A conformal image of the disc, of degree 4

The region is the image of |z| < 1 under f = z + z²/2 + z³/4 + 3z⁴/16. Bound the lowest eigenvalue λ of the continuum −∇² with a hard wall.

Bounds are rounded outwards (lower ones down, upper ones up). Gaps and percentages come from the printed bounds.

Here f′ = 1 + z + 3z²/4 + 3z³/4. As (1 − z)f′ = 1 − z²/4 − 3z⁴/4 has a positive real part, f is close-to-convex and so one-to-one (Kaplan). Pulled back to the disc, with z = r exp(iθ), the problem is −∇²ψ = λ|f′|²ψ. The area is π(1 + 1/2 + 3/16 + 9/64) ≤ 1.82813π, so with j = 2.4048255…, Faber–Krahn gives λ ≥ j²/1.82813 ≥ 3.163. The trial state 1 − r² gives λ ≤ 1/(1/6 + 1/24 + 3/320 + 3/640) ≤ 4.497. The torsion function solves −∇²w₁ = |f′|² term by term:

source | term of w₁ | ∫source×w₁/π
1 | (1 − r²)/4 | 89/480
r² | (1 − r⁴)/16 | 0.064909
9r⁴/16 | (1 − r⁶)/64 | 0.018813
9r⁶/16 | 9(1 − r⁸)/1024 | 0.011521
2r × cos θ | (r − r³)/4 × cos θ | 247/3840
3r³/2 × cos θ | (r − r⁵)/16 × cos θ | 127/5120
9r⁵/8 × cos θ | 3(r − r⁷)/128 × cos θ | 0.011373
3r²/2 × cos 2θ | (r² − r⁴)/8 × cos 2θ | 1/80
3r⁴/2 × cos 2θ | 3(r² − r⁶)/64 × cos 2θ | 39/5120
3r³/2 × cos 3θ | 3(r³ − r⁵)/32 × cos 3θ | 9/2560

The last column adds up to m₁ ≤ 0.40480. The disc with the same torsional rigidity πm₁ has a lower level (Kohler-Jobin), so λ ≥ j²/√(8m₁) ≥ 3.2136. Iterate −∇²wₙ₊₁ = |f′|²wₙ exactly, with mₙ = ∫|f′|²wₙ/π and m₀ = area/π. Then wₙ has the energy m₂ₙ₋₁/m₂ₙ, an upper bound, and the variance m₂ₙ₋₂/m₂ₙ − (m₂ₙ₋₁/m₂ₙ)². From below, Payne–Rayner's (∫ψ)² ≥ (4π/λ)∫ψ² gives λ²ⁿ⁺¹ ≥ 4/m₂ₙ, and Temple can use λ₂ ≥ 6.32, twice Faber–Krahn's bound (Krahn–Szegő).

n | m₂ₙ₋₁ | m₂ₙ | variance | Payne–Rayner | Temple | upper | Temple's gap/upper | time so far
1 | 0.4047928 | 0.1205997 | 3.893 | 3.2129 | 2.043 | 3.357 | 39% | 2 ms
2 | 0.03709772 | 0.01147093 | 0.054 | 3.2247 | 3.216 | 3.2341 | 0.56% | 9 ms
3 | 0.003550246 | 0.001098994 | 0.0019 | 3.2264 | 3.22984 | 3.23046 | 0.019% | 30 ms

The best mixtures of the first two, three and four iterates put λ in [3.2225, 3.2310], [3.230289, 3.230314] and [3.230311, 3.230313]. Against the last upper bound, Faber–Krahn is 2.1% too low, and Kohler-Jobin 0.52%.